Freezing one spin at a time: a lower bound for a C₁₀H₁₀ dication with one pentagon in the Hubbard model

The neutral parent is C₁₀H₁₀, with the SMILES [CH2]C1=CC(=CC=C)C([CH2])=C1. Its 10 carbons, numbered in that order, have one π orbital each, and the 10 bonds are 1–2–…–7, 8–9, 2–10, 4–8 and 8–10. The Hamiltonian is H = −t Σ hᵢⱼ + U Σ nᵢ↑nᵢ↓, where hᵢⱼ = Σσ (c†ᵢσ cⱼσ + h.c.) hops along a bond. Here t = 1 and U = 2, so energies are in units of t.

We bound E₀, the lowest energy of this finite lattice model with eight π electrons, from below using only 10×10 matrices.

Bounds are rounded outwards (lower ones down, upper ones up), unless marked “about”. Gaps and percentages come from the printed numbers.

The Hückel levels are −2.307, −1.565, −1.220, −0.813, 0 (twice), 0.575, 1.357, 1.897 and 2.076, so eight free electrons close a shell below a gap of 0.813. Minimizing the one-body part and the interaction separately gives about −11.81. From above, the best determinant found, which breaks spin symmetry with |n↑ − n↓| up to 0.14, gives −8.490 and a Lanczos vector of spin 0 over 44,100 determinants gives E₀ ≤ −9.114, a correlation energy of 0.624.

Every multiplet has a state with four electrons of each spin. Write H = H↑ + H↓, where H↑ has the up spins' one-body terms and half of the interaction. The down electrons don't move in H↑ (a Falicov–Kimball model), so its minimum is found by freezing them on four atoms, raising those by 1, and filling the lowest four levels. H↓ has the same minimum. There are 210 patterns, and all were bounded in interval arithmetic in <0.01 s. These are the lowest eight and the highest two. A bond is cut if just one of its ends holds a frozen electron.

frozen on | equivalent patterns | bonds cut | moving electrons there | energy ≥
{1, 5, 7, 9} | 1 | 5 | 0.64 | −5.0197
{1, 7, 9, 10} | 1 | 5 | 0.71 | −4.9602
{1, 3, 7, 9} | 1 | 5 | 0.71 | −4.9477
{1, 5, 9, 10} | 1 | 6 | 0.76 | −4.9324
{1, 3, 5, 9} | 1 | 6 | 0.75 | −4.9249
{1, 3, 9, 10} | 1 | 6 | 0.75 | −4.9142
{1, 5, 7, 10} | 1 | 6 | 0.77 | −4.8990
{1, 3, 7, 10} | 1 | 6 | 0.74 | −4.8924
{3, 4, 6, 7} | 1 | 4 | not unique | −4.3014
{2, 4, 6, 8} | 1 | 9 | 1.35 | −4.2171

With {1, 5, 7, 9} frozen, the filled levels are −2.209, −1.218, −0.944 and −0.649, and the next is 0.615. Before rounding, the filled levels add up to the table's first energy, so E₀ ≥ 2×(−5.0197) = −10.0394. That closes 66% of the distance from −11.81 to the upper bound and leaves 148% of the correlation energy.

Nothing yet makes the frozen and the moving electrons share one density, as the two spins do at Sᶻ = 0 in any multiplet. Adding Σ wᵢ(nᵢ↑ − nᵢ↓) to H↑ and subtracting it from H↓ leaves H unchanged, and keeps the halves mirror images. A moving electron now pays wᵢ and a frozen one −wᵢ. The table gives densities per spin and atom for the pattern above, each rounded on its own, and tuned values of w, with w₁ = 0.

atom | frozen | moving | trial state | w
1 | 1 | 0.11 | 0.33 | 0
2 | 0 | 0.58 | 0.45 | 0.21
3 | 0 | 0.50 | 0.39 | 0.1
4 | 0 | 0.56 | 0.46 | 0.2
5 | 1 | 0.22 | 0.37 | 0.1
6 | 0 | 0.67 | 0.46 | 0.18
7 | 1 | 0.18 | 0.40 | 0.06
8 | 0 | 0.58 | 0.45 | 0.2
9 | 1 | 0.12 | 0.35 | 0.01
10 | 0 | 0.48 | 0.35 | 0.05

lowest patterns now | bonds cut | filled levels' sum ≥ | Σw over the pattern | energy ≥
{1, 5, 6, 9} | 4 | −4.3321 | 0.29 | −4.6221
{2, 3, 5, 8} | 8 | −4.0100 | 0.61 | −4.6200
{2, 4, 5, 9} | 7 | −4.0997 | 0.52 | −4.6197
{2, 5, 7, 9} | 7 | −4.2392 | 0.38 | −4.6192
{3, 4, 6, 10} | 7 | −4.0889 | 0.53 | −4.6189
{3, 6, 8, 10} | 7 | −4.0886 | 0.53 | −4.6186

So E₀ ≥ 2×(−4.6221) = −9.2442, and the gap shrinks by 86%, to 21% of the correlation energy. For other U and electron numbers N the same steps give:

U | N | a lowest pattern at w = 0 | bonds cut | E₀ ≥ | with tuned w | E₀ ≤ (determinant)
−4 | 8 | {2, 4, 6, 8} | 9 | −22.355 | −21.867 | −20.355
0.5 | 8 | {1, 5, 7, 9} | 5 | −11.251 | −11.030 | −10.968
4 | 8 | {1, 5, 7, 9} | 5 | −9.063 | −7.955 | −6.106
8 | 8 | {1, 5, 7, 9} | 5 | −8.082 | −6.963 | −4.605
16 | 8 | {1, 6, 7, 9} | 3 | −7.461 | −6.532 | −4.141
2 | 6 | {3, 7, 9} | 4 | −9.385 | −8.850 | −8.224
2 | 10 | {1, 4, 6, 9, 10} | 9 | −8.446 | −8.393 | −7.332